Cutting a C₂₄H₁₆ anion with five hexagons into fragments: lower bounds in the Hubbard model

The neutral parent is C₂₄H₁₆, with the SMILES C=C1C=CC=C2C1=CC1=CC=CC3=CC(C4=CC=CC=C4)=CC2=C31. Its 24 carbons, numbered in that order, have one π orbital each, and the 28 bonds are 1–2–…–21, 22–23–24, 2–7, 6–23, 9–24, 13–24, 15–22 and 16–21. The Hamiltonian is H = −Σ tᵢⱼhᵢⱼ + U Σ nᵢ↑nᵢ↓, where hᵢⱼ = Σσ (c†ᵢσ cⱼσ + h.c.) hops along a bond. The hopping tᵢⱼ is 1.1 on 1–2, 3–4, 5–6 and 7–8, 0.9 on 2–3, 2–7, 4–5, 6–7, 6–23, 8–9 and 15–16, and 1 on the other bonds, with U = 12.

We bound E₀, the lowest energy of this finite lattice model with 25 π electrons, using interacting pieces of at most six atoms.

Bounds are rounded outwards (lower ones down, upper ones up, after a tiny safety margin that can shift even round values). Gaps and percentages come from the printed numbers.

From above, the best determinant found gives 6.340 and a matrix-product state of bond dimension 300 gives E₀ ≤ 3.942, with a hopping energy of −13.4. For a lower bound, put xᵢ = nᵢ − 1 and qᵢ = xᵢ²/2. Since Σxᵢ = 1, the on-site terms equal 12Σqᵢ + 6, and any multiple μ(Σxᵢ − 1) can be subtracted. If H is cut into pieces, E₀ is at least the sum of their lowest eigenvalues, each taken over all electron numbers N and spins S (Anderson's bound).

Start with the bonds. Each term is shared equally among those of the 28 pieces that contain it. Here μ = 5.4, which leaves a constant of 11.4. Like pieces share a row.

piece | how many | N, S | energy ≥
−1.1h₁₂ + 12q₁ + 4q₂ − 5.4x₁ − 1.8x₂ | 1 | 3, 1/2 | −0.719
−0.9h₂₃ + 4q₂ + 6q₃ − 1.8x₂ − 2.7x₃ | 2 | 3, 1/2 | −0.652
−0.9h₂₇ + 4(q₂ + q₇) − 1.8(x₂ + x₇) | 4 | 3, 1/2 | −0.701
−1.1h₃₄ + 6(q₃ + q₄) − 2.7(x₃ + x₄) | 1 | 3, 1/2 | −0.801
−0.9h₄₅ + 6(q₄ + q₅) − 2.7(x₄ + x₅) | 1 | 3, 1/2 | −0.601
−1.1h₅₆ + 6q₅ + 4q₆ − 2.7x₅ − 1.8x₆ | 2 | 3, 1/2 | −0.852
−h₉,₁₀ + 4q₉ + 6q₁₀ − 1.8x₉ − 2.7x₁₀ | 8 | 3, 1/2 | −0.752
−h₉,₂₄ + 4(q₉ + q₂₄) − 1.8(x₉ + x₂₄) | 3 | 2, 0 | −0.829
−h₁₀,₁₁ + 6(q₁₀ + q₁₁) − 2.7(x₁₀ + x₁₁) | 6 | 3, 1/2 | −0.701

So E₀ ≥ 11.4 − 0.719 − 2×0.652 − 4×0.701 − 0.801 − 0.601 − 2×0.852 − 8×0.752 − 3×0.829 − 6×0.701 = −9.242. The pieces' ground states disagree: ⟨q₉⟩ is 0.073 in {9, 24} but 0.264 in {8, 9} (the symmetry-averaged trial state has 0.067). Moving a little of a term to the piece where it contributes the higher energy raises the sum.

The next table tunes the shares, then adds a free-electron piece that spans the whole graph (its minimum is −Σ|one-electron levels|), and then lets overlapping pieces trade terms Sᵢ·Sⱼ, xᵢxⱼ and longer hops that cancel in the sum. Each entry has its own tuned μ. A piece that lies inside a larger one is dropped. A linking piece is a bond that those rings miss, with its neighbours if that makes at most six.

pieces | how many | atoms in each | equal | tuned | free piece | trades | gap/hopping energy | seconds
bonds | 28 | 2 | −8.18 | −8.10 | −7.57 | −7.57 | 86% | 7.5
stars (an atom and its neighbours) | 23 | 3–4 | −0.30 | 1.22 | 1.22 | 1.27 | 20% | 13
connected triples | 41 | 3 | −1.68 | −0.46 | −0.46 | −0.44 | 33% | 23
hexagons with linking pieces | 7 | 4–6 | 1.38 | 2.13 | 2.13 | 2.20 | 13% | 41
connected sets of four | 69 | 4 | −1.11 | 1.56 | 1.56 | 1.71 | 17% | 300
bonds with all their neighbours | 27 | 4–6 | 0.34 | 2.09 | 2.09 | 2.25 | 13% | 160

For the bonds with all their neighbours, the three steps remove 49%, 0% and 4% of the equal shares' gap.

Here is a whole certificate on the hexagons with linking pieces, with the shares from the column “tuned” rounded. Here μ = 4.2, which leaves a constant of 10.2. A piece's slack is its mean in the trial state less its bound.

piece | copies | N, S | energy ≥ | slack
−1.1h₁₂ − 0.4h₂₃ − 0.7h₂₇ + 12q₁ + 9.7q₂ + 1.6q₃ + 3q₇ − 4.2x₁ − 3.3x₂ − 0.7x₃ − 1.2x₇ | 1 | 5, 1/2 | −0.663 | 0.174
−0.5h₂₃ − 0.2h₂₇ − 1.1(h₃₄ + h₅₆) − 0.9h₄₅ − 0.3h₆₇ + 2.3q₂ + 10.4q₃ + 12(q₄ + q₅) + 5.7q₆ + 1.9q₇ − 0.9x₂ − 3.5x₃ − 4.2(x₄ + x₅) − 2.4x₆ − 0.6x₇ | 1 | 7, 1/2 | −1.277 | 0.264
−0.6h₆₇ − 0.9(h₆,₂₃ + h₈₉) − 1.1h₇₈ − 0.4h₉,₂₄ − 0.5h₂₃,₂₄ + 6.3q₆ + 7.1q₇ + 12q₈ + 5.2q₉ + 6q₂₃ + 3.8q₂₄ − 1.8x₆ − 2.4x₇ − 4.2x₈ − 1.7x₉ − 2.1x₂₃ − 1.4x₂₄ | 1 | 7, 1/2 | −1.450 | 0.549
−(h₉,₁₀ + h₁₀,₁₁ + h₁₁,₁₂ + h₁₂,₁₃) − 0.6h₉,₂₄ − 0.5h₁₃,₂₄ + 6.8q₉ + 12(q₁₀ + q₁₁ + q₁₂) + 5.9q₁₃ + 4.6q₂₄ − 2.5x₉ − 4.2(x₁₀ + x₁₁ + x₁₂) − 2.1x₁₃ − 1.6x₂₄ | 1 | 7, 1/2 | −1.444 | 0.287
−(h₁₃,₁₄ + h₂₂,₂₃) − 0.5(h₁₃,₂₄ + h₂₃,₂₄) − 0.7(h₁₄,₁₅ + h₁₅,₂₂) + 6.1q₁₃ + 10.5(q₁₄ + q₂₂) + 5q₁₅ + 6q₂₃ + 3.6q₂₄ − 2.1(x₁₃ + x₂₃) − 3.6(x₁₄ + x₂₂) − 1.7x₁₅ − 1.2x₂₄ | 1 | 7, 1/2 | −1.414 | 0.353
−0.3(h₁₄,₁₅ + h₁₅,₂₂) − 0.9h₁₅,₁₆ − 0.4(h₁₆,₁₇ + h₁₆,₂₁) + 1.5(q₁₄ + q₂₂) + 7q₁₅ + 7.7q₁₆ + 2.1(q₁₇ + q₂₁) − 0.6(x₁₄ + x₂₂) − 2.5x₁₅ − 2.4x₁₆ − 0.8(x₁₇ + x₂₁) | 1 | 7, 3/2 | −0.662 | 0.258
−0.6(h₁₆,₁₇ + h₁₆,₂₁) − (h₁₇,₁₈ + h₁₈,₁₉ + h₁₉,₂₀ + h₂₀,₂₁) + 4.3q₁₆ + 9.9(q₁₇ + q₂₁) + 12(q₁₈ + q₁₉ + q₂₀) − 1.8x₁₆ − 3.4(x₁₇ + x₂₁) − 4.2(x₁₈ + x₁₉ + x₂₀) | 1 | 7, 1/2 | −1.292 | 0.058

So E₀ ≥ 10.2 − 0.663 − 1.277 − 1.450 − 1.444 − 1.414 − 0.662 − 1.292 = 1.998. The slacks add up to 1.943, which is this certificate's gap up to rounding, and 28% of that lies in the piece on {6, 7, 8, 9, 23, 24}. The best entry in the table of all the cuts gives 2.25 ≤ E₀ ≤ 3.942.